A particle in a decomino

· · A · ·
· B C D E
· F G H ·
I J · · ·

A to J are unit squares. Bound the lowest eigenvalue λ of the continuum −∇² in the lettered region, with ψ = 0 on its walls. How is the kinetic energy shared between the directions?

Bounds, including the ranges in percent, are rounded outwards (lower ones down, upper ones up). Gaps and those ranges come from the printed bounds.

Enlarging the region lowers λ, so the enclosing 5×4 box gives λ ≥ π²(1/25 + 1/16) ≥ 1.011. Rounding it into a disc of the same area 10 also lowers it (Faber–Krahn), so λ ≥ 2.4048²π/10 ≥ 1.816. Along a wall-to-wall chord of length ℓ, the kinetic energy is at least π²/ℓ² per unit probability. Summed over the axis-parallel chords through a point, 1/ℓ² is 1/16 + 1/9 = 25/144 in B and C; 1/9 + 1/9 = 2/9 in F and G; 1/16 + 1/4 = 5/16 in D; 1/9 + 1/4 = 13/36 in H and J; 1/16 + 1 = 17/16 in E; 1/9 + 1 = 10/9 in A; and no less in I. So λ ≥ 25π²/144 ≥ 1.713.

The inscribed 3×2 rectangle BCDFGH gives λ ≤ 13π²/36 ≤ 3.565. A better trial state mixes the normalized ground states of four rectangles, each extended by zero: u₁ on BCDFGH (3×2, level 3.565), u₂ on BCDE (4×1, level 10.49), u₃ on ACG (1×3, level 10.97) and u₄ on BFJ (1×3, level 10.97). Where they overlap, (∫uᵢuⱼ, ∫∇uᵢ·∇uⱼ) is (0.534, 1.65) for u₁u₂; (0.580, 1.28) for u₁u₃; (0.290, 0.637) for u₁u₄; (0.415, 0.712) for u₂u₃; (0.0859, 0.148) for u₂u₄. These are rounded to the safe side, and ψ = 20u₁ + u₂ + 2u₃ + u₄ has ∫ψ² ≥ 487.1918 and ∫|∇ψ|² ≤ 1688.364, so λ ≤ 3.466.

Hersch's method gives each shared edge its own number p, and adds p∫ψ² over that edge to the energy on one side and −p∫ψ² on the other, which changes nothing in total. Each square then separates into intervals with these Robin coefficients at their ends (∞ at walls), and λ is at least the lowest square's level. The table gives each interval's two coefficients and its ground state, with rounded constants and coordinates measured within the square, and adds up the exact levels, each rounded down.

square | x ends: ground state | y ends: ground state | level ≥
A | (∞, ∞): sin(πx) | (−2.6, ∞): sinh(2.57(1−y)) | 9.869 − 6.604 = 3.265
B | (∞, −0.9): sin(0.542x) | (0.1, ∞): sin(1.63(1−y)) | 0.294 + 2.663 = 2.957
C | (0.9, 0.8): cos(1.22x − 0.64) | (0.1, 2.6): sin(1.22(1−y) + 0.44) | 1.482 + 1.477 = 2.959
D | (−0.8, 2.6): sinh(0.419(1−x) + 0.16) | (0.4, ∞): sin(1.79(1−y)) | −0.176 + 3.206 = 3.030
E | (−2.6, ∞): sinh(2.57(1−x)) | (∞, ∞): sin(πy) | −6.604 + 9.869 = 3.265
F | (∞, −0.2): sin(1.43x) | (1.8, −0.1): sin(0.973y + 0.50) | 2.050 + 0.946 = 2.996
G | (0.2, 0.5): cos(0.802x − 0.24) | (∞, −0.1): sin(1.50y) | 0.643 + 2.263 = 2.906
H | (−0.5, ∞): sin(1.17(1−x)) | (∞, −0.4): sin(1.26y) | 1.358 + 1.598 = 2.956
I | (∞, −2.6): sinh(2.57x) | (∞, ∞): sin(πy) | −6.604 + 9.869 = 3.265
J | (2.6, ∞): sin(2.40(1−x)) | (∞, −1.8): sinh(1.68y) | 5.744 − 2.819 = 2.925

Hence λ ≥ 2.906, set by G. Subdividing tightens this. Each row below uses the optimal p on its grid for the lower bound, and Rayleigh–Ritz with piecewise biquadratic functions for the upper one. Graded parts grow as 1:3:5:… from both ends.

parts per side | numbers p | functions | lower | upper | gap/upper | time
1 | 11 | 23 | 2.965 | 3.215 | 7.8% | 9 ms
2 equal | 62 | 125 | 3.031 | 3.178 | 4.6% | 20 ms
4 equal | 284 | 569 | 3.093 | 3.164 | 2.2% | 40 ms
8 equal | 1208 | 2417 | 3.126 | 3.159 | 1.0% | 0.1 s
8 graded | 1208 | 2417 | 3.141 | 3.156 | 0.48% | 0.2 s
16 graded | 4976 | 9953 | 3.1510 | 3.1554 | 0.14% | 0.9 s

The certificate's 2.906 closes 81% of the gap between Faber–Krahn's 1.816 and the upper bound 3.1554.

Let T be the ground state's kinetic energy along the x axis. Multiplying that term by t is the same as dividing lengths along the axis by √t, and the new level is at most 3.1554 + (t − 1)T.

t | lower | upper | hence
0.25 | 2.0226 | 2.0300 | T ≤ 1.52
0.64 | 2.6915 | 2.6989 | T ≤ 1.29
0.81 | 2.9163 | 2.9236 | T ≤ 1.26
1.21 | 3.3896 | 3.3970 | T ≥ 1.11
1.44 | 3.6421 | 3.6497 | T ≥ 1.10
4 | 6.130 | 6.142 | T ≥ 0.991

With 3.1510 ≤ λ ≤ 3.1554, T is 35% to 40% of λ along x (the best trial state has 37.5%).